Contact forces on a line: energy bounds for AABBC with masses 1 : 6 : 4

Particles on a continuous line, at zero total momentum, have H = Σpᵢ²/2mᵢ − Σgᵢⱼ δ(xᵢ − xⱼ), with ħ = 1, masses m_A = 1, m_B = 6 and m_C = 4, and couplings g_AA = −1, g_AB = 3, g_AC = −1, g_BB = 1 and g_BC = 4. Like particles are bosons. Bound the bottom E of the spectrum of AABBC, and test its stability.

Bounds given as decimals are rounded outwards (lower ones down, upper ones up), and decimal values of ε down. Percentages come from the printed numbers.

Pairs. If the kinetic energy is shared out as Σaᵢⱼpᵢⱼ², with pᵢⱼ conjugate to xᵢ − xⱼ, each attractive pair contributes at least −g²/4a. With μ the reduced mass, the naive a = 1/(8μ) drops the pairs' overall motion, and Hall and Post's a = (mᵢ + mⱼ)/(2μΣm) does not. Their optimized version also mixes spectators' momenta into each pᵢⱼ (particles are numbered alphabetically). Percentages are gaps to the best upper bound, relative to its size.
The attractive pairs AB, BB and BC get a = (7/48, 1/24, 5/96) and E ≥ 4 × (−108/7) − 6 + 2 × (−384/5) = −7746/35 (232%), or a = (49/216, 1/9, 25/216) and E ≥ 4 × (−486/49) − 9/4 + 2 × (−864/25) ≥ −111.05 (66%). With p₁₃ = (p₁ − p₃)/2 − (29/70)p₂ − (2/5)p₄ − (3/7)p₅, p₃₄ = (p₃ − p₄)/2 and p₃₅ = (p₃ − p₅)/2 + (1/12)(p₁ + p₂) − (1/12)p₄, the shares can be a = (0.29444, 0.042234, 0.16553), rounded down, and E ≥ −84.82 (27%).

Orderings. Cut space into the orderings of the particles, and split each contact's g into shares y and y′ for the two orderings that meet there. In one ordering, give the particles numbers u that step up by y from left to right. Completing the squares |∂ᵢΨ + 2mᵢuᵢΨ|², with Σmu shifted to 0, absorbs those shares and leaves the energy ε = −2[Σmu² − (Σmu)²/Σm], so E ≥ min ε. One choice is y = g/2. Another is Barta's, 2mᵢuᵢ = −∂ᵢ ln ψ for ψ = exp(−Σκᵢⱼ|xᵢ − xⱼ|) with κ = μg, and then ε is ψ's local energy. Mirror images are counted together.
Here κ = −1/2 (AA), 18/7 (AB), −4/5 (AC), 3 (BB) and 48/5 (BC).
ordering | ε for y = g/2 | 2mu from ψ | its ε
AABBC | −189/4 | −269/70, −339/70, −261/35, −51/35, 88/5 | −62.65
AABCB | −4817/36 | −269/70, −339/70, −261/35, −8/5, 621/35 | −50.30
AACBB | −141/4 | −269/70, −339/70, −104/5, 411/35, 621/35 | −110.92
ABABC | −1409/9 | −269/70, −63/5, 3/10, −51/35, 88/5 | −59.56
ABACB | −641/9 | −269/70, −63/5, 3/10, −8/5, 621/35 | −47.22
ABBAC | −845/36 | −269/70, −63/5, −33/5, 381/70, 88/5 | −77.78
ABBCA | −181/4 | −269/70, −63/5, −33/5, 96/5, 269/70 | −77.71
ABCAB | −665/9 | −269/70, −63/5, 0, −13/10, 621/35 | −47.70
ABCBA | −145 | −269/70, −63/5, 0, 63/5, 269/70 | −41.23
ACABB | −15 | −269/70, −96/5, −451/70, 411/35, 621/35 | −111.95
ACBAB | −1241/9 | −269/70, −96/5, 33/5, −13/10, 621/35 | −84.18
BAABC | −3725/36 | −621/35, 13/10, 3/10, −51/35, 88/5 | −66.03
BAACB | −165/4 | −621/35, 13/10, 3/10, −8/5, 621/35 | −53.68
BABAC | −929/9 | −621/35, 13/10, −33/5, 381/70, 88/5 | −84.25
BACAB | −25 | −621/35, 13/10, 0, −13/10, 621/35 | −54.16
BBAAC | −45/4 | −621/35, −411/35, 451/70, 381/70, 88/5 | −112.02
Halving is limited by ABABC, where u = (0, 3/2, 3, 9/2, 13/2) and E ≥ −2[313 − 65²/18] = −1409/9 (135%). Barta's choice is limited by BBAAC, and gives E ≥ −112.02 (68%).

Best shares. Maximizing min ε, with y + y′ ≥ g at each contact, is a convex problem, whose solution is rounded here. The last column compares its multipliers with the orderings' probabilities in the best one-term trial state, each rounded so that they add up to 1.
ordering | y | ε | probability
AABBC | −0.5, 1.71, 0.5, 2.51 | −67.94 | 0.121 / 0.119
AABCB | −0.5, 1.36, 1.27, 1.49 | −67.59 | 0.112 / 0.119
AACBB | −0.5, −0.1, 2.73, 0.5 | −67.67 | 0.106 / 0.079
ABABC | 1.06, 1.29, −0.05, 2.19 | −67.31 | 0.055 / 0.058
ABACB | 0.84, 1.64, −0.36, 1.81 | −68.00 | 0.047 / 0.058
ABBAC | 1.3, 0.5, 3.05, −0.63 | −67.95 | 0.048 / 0.047
ABBCA | 1.31, 0.5, 2.62, −0.37 | −67.63 | 0.212 / 0.207
ABCAB | 0.68, 1.72, −0.64, 2.02 | −67.83 | 0.050 / 0.058
ABCBA | 0.98, 1.38, 1.38, 0.98 | −67.99 | 0.105 / 0.126
ACABB | −0.36, −0.9, 3.4, 0.5 | −67.81 | 0.041 / 0.031
ACBAB | −0.37, 2.28, −0.4, 1.69 | −67.66 | 0.053 / 0.047
BAABC | 1.94, −0.5, 0.3, 2 | −67.88 | 0.013 / 0.013
BAACB | 2.16, −0.5, −0.33, 2 | −67.85 | 0.011 / 0.013
BABAC | 1.7, −0.42, 2.7, −0.63 | −67.34 | 0.012 / 0.011
BACAB | 2.32, −0.67, −0.67, 2.32 | −67.14 | 0.005 / 0.007
BBAAC | 0.5, 3.42, −0.5, −0.64 | −67.79 | 0.009 / 0.007
So E ≥ −68.00, and with six decimals in y, E ≥ −67.74 (1.5%, 0.1 s).

Upper bounds. The state exp(−Σ c × gap between neighbours) is continuous if each rate c depends only on the two groups that the gap separates, and an ordering then has weight Π1/c, as does its mirror image.
Barta's ψ has c = 269/70 (A|ABBC), 621/35 (B|AABC), 88/5 (C|AABB), 304/35 (AA|BBC), 1151/70 (AB|ABC), 1613/70 (AC|ABB), 1032/35 (BB|AAC) and 113/7 (BC|AAB), and the weighted mean of its unrounded ε gives E ≤ −65.41. Rates (4.1, 18, 18, 8.7, 18, 22, 27, 18) give −66.28, and a sum of six such terms gives −66.71 (8.4 s).

Result. The same method bounds the fragments, whose energies are the break-up thresholds. For the whole cluster, −67.74 ≤ E ≤ −66.71. The thresholds obey E(ABBC) ≥ −59.38, E(BBC) + E(AA) ≥ −49.17, E(AAB) + E(BC) ≥ −25.86 and E(ABC) + E(AB) ≥ −25.33, and the rest are no lower than the last, so AABBC is stable by at least 7.3.